The hyperfine ground state of an organic triplet with 8 nuclei

A spin 1, S₁, has H = Σ A S₁·I (model values, MHz) with 1 × ¹H (I = 1/2, A = 15), 1 × ¹⁴N (I = 1, A = 6), 1 × ¹⁴N (I = 1, A = 4), 1 × ¹³C (I = 1/2, A = 1) and 4 × ¹³C (I = 1/2, A = −60). Bound the lowest energy E₀.

Bounds are rounded outwards (lower ones down, upper ones up), term by term in the sums for δ. Errors come from the printed bounds.

E₀ is at least the sum of the minima of H's parts, and for spins a ≤ b a dot product lies between −a(b+1) and ab. Nucleus by nucleus, E₀ ≥ −15×(1/2)×(1 + 1) − 6×1×(1 + 1) − 4×1×(1 + 1) − 1×(1/2)×(1 + 1) − 4×60×1×(1/2) = −156.

Call the groups' total spins S₂ to S₆. A star of bonds has no sign problem, so by Perron–Frobenius the ground state has each at its largest size, K = 1/2 for S₂, 1 for S₃, 1 for S₄, 1/2 for S₅ and 4×1/2 = 2 for S₆. Lieb–Mattis gives its total spin, S = |1/2 + 1 + 1 + 1/2 − 2 − 1| = 0. The collinear state gives E₀ ≤ −1×(15×1/2 + 6×1 + 4×1 + 1×1/2 + 60×2) = −138, and group by group E₀ ≥ −15×(1/2)×(1 + 1) − 6×1×(1 + 1) − 4×1×(1 + 1) − 1×(1/2)×(1 + 1) − 60×1×2 = −156.

Slice the couplings into nested layers, each with one coupling to a sum of spins S(…):
  9 S₁·S₂ ≥ −9×(1/2)×(1 + 1) = −9
  2 S₁·S(2,3) ≥ −2×1×(3/2 + 1) = −5
  3 S₁·S(2,3,4) ≥ −3×1×(5/2 + 1) = −10.5
  S₁·S(2,3,4,5) ≥ −1×1×(3 + 1) = −4
  −60 S₁·S₆ ≥ −60×1×2 = −120
So E₀ ≥ −148.5.

The negative couplings give at least −120, and the positive ones can be treated better. Split S₁ into 2 spins 1/2, and minimize each alone. For spin 1/2 and A > 0 the ground state has every group up and the central spin down, mixed with single flip-flops. Its energy is −ΣAK/2 − δ, where the secular equation reads δ = Σ A²K/(2ΣAK + 2δ − A). Here 2ΣAK = 36 and A²K = 15²×1/2 = 112.5, 6²×1 = 36, 4²×1 = 16, 1²×1/2 = 0.5. The right side falls with δ, so upper and lower bounds alternate, starting from half the largest A:
  δ ≤ 7.5 gives δ ≥ 112.5/36 + 36/45 + 16/47 + 0.5/50 ≥ 3.125 + 0.8 + 0.34 + 0.01 = 4.275
  δ ≥ 4.275 gives δ ≤ 112.5/29.55 + 36/38.55 + 16/40.55 + 0.5/43.55 ≤ 3.808 + 0.934 + 0.395 + 0.012 = 5.149
  δ ≤ 5.149 gives δ ≥ 112.5/31.298 + 36/40.298 + 16/42.298 + 0.5/45.298 ≥ 3.5944 + 0.8933 + 0.3782 + 0.011 = 4.8769
  δ ≥ 4.8769 gives δ ≤ 112.5/30.7538 + 36/39.7538 + 16/41.7538 + 0.5/44.7538 ≤ 3.6581 + 0.9056 + 0.3832 + 0.0112 = 4.9581
So E₀ ≥ −120 − 2×(36/4 + 4.9581) = −147.9162.

From above, couple spins of sizes a and b to c (a ⊗ b → c), step by step. In a coupled state Sᵢ acts as gᵢS(X) (projection theorem), with g = 1 at first. Joining X to Y adds the energy G times the product S(X)·S(Y), where G = Σ A gᵢgⱼ over the bonds between them:
  Align S(1,6) to 3: g = 1/3 for spin 1 and 2/3 for spin 2, inner bonds −60×2 = −120.
  Align S(2,3,4,5) to 3: g = 1/6 for spin 1/2 and 1/3 for spin 1.
  S(1,6) with S(2,3,4,5), 3 ⊗ 3 → 0: product (0 − 12 − 12)/2 = −12, G = 15×(1/6)×(1/3) + 6×(1/3)×(1/3) + 4×(1/3)×(1/3) + 1×(1/6)×(1/3) = 2, energy −24.
So E₀ ≤ −120 − 24 = −144, with S = 0.

Diagonalizing 96 states certifies −144.266 ≤ E₀ ≤ −144.265 MHz. Measured from the upper end, and relative to the 6.265 that it gains below the collinear state, the errors are 187% for nuclei, 187% for groups, 68% for layers, 58% for δ and 4.2% for the coupled state.